The order of the low levels of Be₂H⁷⁺ (line with spacings R and 3R/2, R = 0.8 bohr)

Two electrons move in the continuum around fixed nuclei: H, Be(1) and Be(2) lie on a line in that order, with spacings R and 3R/2, where R = 0.8. In atomic units Ĥ = h₁ + h₂ + 1/r₁₂, with h = −∇²/2 − 1/r_H − 4/r_Be(1) − 4/r_Be(2). Energies omit the nuclear repulsion, 4/0.8 + 16/1.2 + 4/2 ≈ 20.333. The point group is C∞v, of whose rotations about the z axis only multiples of 45° are used to sort the states. Levels are numbered 1¹Σ⁺, 2¹Σ⁺, … in each sector. How much of their order can be proved?

Bounds are rounded outwards (lower ones down, upper ones up). Gaps come from the printed numbers.

The states of h below −2.06 are counted by the eigenvalues above 1 of its Birman–Schwinger kernel. Expanding that in 1950 Sturmians, with a bound on the rest, shows that eigenvalue number 28 is at most 0.974, so there are only 27: 9×σ + 5×π + 3×δ + φ. Gaussian orbitals |i⟩ approximate those, and 3×π + 5×σ + δ more allow for correlation. Bounds on their residuals prove h ≥ Σ eᵢ|i⟩⟨i| − 2.06(1 − P), where P projects on all 40. These are the main ones used below, with their radius about the centre of charge, their mean inverse distance from each kind of centre (which shows where they sit) and their e:

orbital | √⟨r²⟩ | ⟨1/r_H⟩ | ⟨1/r_Be(1)⟩ | ⟨1/r_Be(2)⟩ | e
1σ | 0.630 | 1.09 | 3.41 | 1.35 | −12.751
2σ | 0.816 | 0.67 | 1.50 | 3.50 | −11.666
3σ | 1.10 | 1.47 | 1.33 | 1.07 | −5.935
1π | 1.05 | 0.74 | 1.14 | 0.97 | −5.927
4σ | 1.3 | 0.91 | 1.34 | 0.85 | −5.212

Without repulsion a configuration has its bare energy, the sum of its e. A state with an electron outside P is only known to lie above −12.751 − 2.06 = −14.811, a ceiling on every bound from these orbitals. Bazley's projection restores part of the repulsion: by Cauchy–Schwarz, 1/r₁₂ is at least the operator that is (Q r₁₂ Q)⁻¹ on a set Q of configurations and 0 elsewhere, so that replacement lowers every level. Here Q holds all 1600 products, and the true Ĥ in the same space gives upper bounds (32 s). Each gap is relative to the level's distance below the one-electron ion at −12.748.

level | leading configuration (uncertified) | its bare energy | lower | upper | gap
1¹Σ⁺ | (1σ)² 73% | −12.751 − 12.751 = −25.502 | −24.011 | −23.959 | 0.46%
1³Σ⁺ | 1σ 2σ over 99% | −12.751 − 11.666 = −24.417 | −23.565 | −23.554 | 0.10%
2¹Σ⁺ | 1σ 2σ 70% | −12.751 − 11.666 = −24.417 | −22.645 | −22.450 | 2.0%
3¹Σ⁺ | (2σ)² 88% | −11.666 − 11.666 = −23.332 | −21.382 | −21.179 | 2.4%
1³Π | 1σ 1π 98% | −12.751 − 5.927 = −18.678 | −17.736 | −17.719 | 0.34%
2³Σ⁺ | 1σ 3σ 96% | −12.751 − 5.935 = −18.686 | −17.682 | −17.658 | 0.49%
1¹Π | 1σ 1π 96% | −12.751 − 5.927 = −18.678 | −17.628 | −17.589 | 0.81%
4¹Σ⁺ | 1σ 3σ 90% | −12.751 − 5.935 = −18.686 | −17.516 | −17.451 | 1.4%
3³Σ⁺ | 1σ 4σ 93% | −12.751 − 5.212 = −17.963 | −17.122 | −17.103 | 0.44%
5¹Σ⁺ | 1σ 4σ 79% | −12.751 − 5.212 = −17.963 | −17.010 | −16.950 | 1.4%
4³Σ⁺ | 2σ 3σ 84% | −11.666 − 5.935 = −17.601 | −16.754 | −16.733 | 0.53%
2¹Π | 2σ 1π 81% | −11.666 − 5.927 = −17.593 | −16.738 | −16.723 | 0.38%
2³Π | 2σ 1π 90% | −11.666 − 5.927 = −17.593 | −16.733 | −16.720 | 0.33%

The same calculation puts every other level at −16.682 or above, so exactly 5·1 + 2·2 + 4·3 + 2·6 = 33 states lie lower, counting each level's spin and spatial degeneracy. The proved order is 1¹Σ⁺ < 1³Σ⁺ < 2¹Σ⁺ < 3¹Σ⁺ < 1³Π < 2³Σ⁺ < 1¹Π < 4¹Σ⁺ < 3³Σ⁺ < 5¹Σ⁺ < {4³Σ⁺, 2¹Π, 2³Π}, with overlapping enclosures in braces.

Separate Temple–Lehmann bounds with correlated Gaussians narrow 1¹Σ⁺ to [−23.961834, −23.961779], 1³Σ⁺ to [−23.5552926, −23.5552679], 2¹Σ⁺ to [−22.46172, −22.46161], 3¹Σ⁺ to [−21.19140, −21.19125] and 1³Π to [−17.72493, −17.72097].

Where one configuration makes up at least half of both a triplet and a singlet of the same symmetry, the best of these enclosures test Hund's rule. The means are those of the pure configuration in each spin:

configuration | levels | ⟨r₁₂⟩ | ⟨1/r₁₂⟩ | singlet − triplet | lower level
1σ 2σ | 1³Σ⁺, 2¹Σ⁺ | 1.25, 0.829 | 0.865, 1.85 | [1.0935479, 1.0936826] | triplet
1σ 1π | 1³Π, 1¹Π | 1.18, 1.09 | 0.998, 1.18 | [0.09297, 0.13593] | triplet
1σ 3σ | 2³Σ⁺, 4¹Σ⁺ | 1.11, 1.04 | 1.08, 1.35 | [0.142, 0.231] | triplet
1σ 4σ | 3³Σ⁺, 5¹Σ⁺ | 1.31, 1.28 | 0.898, 1.13 | [0.093, 0.172] | triplet
2σ 1π | 2³Π, 2¹Π | 1.25, 1.23 | 0.939, 1.02 | [−0.018, 0.010] | undecided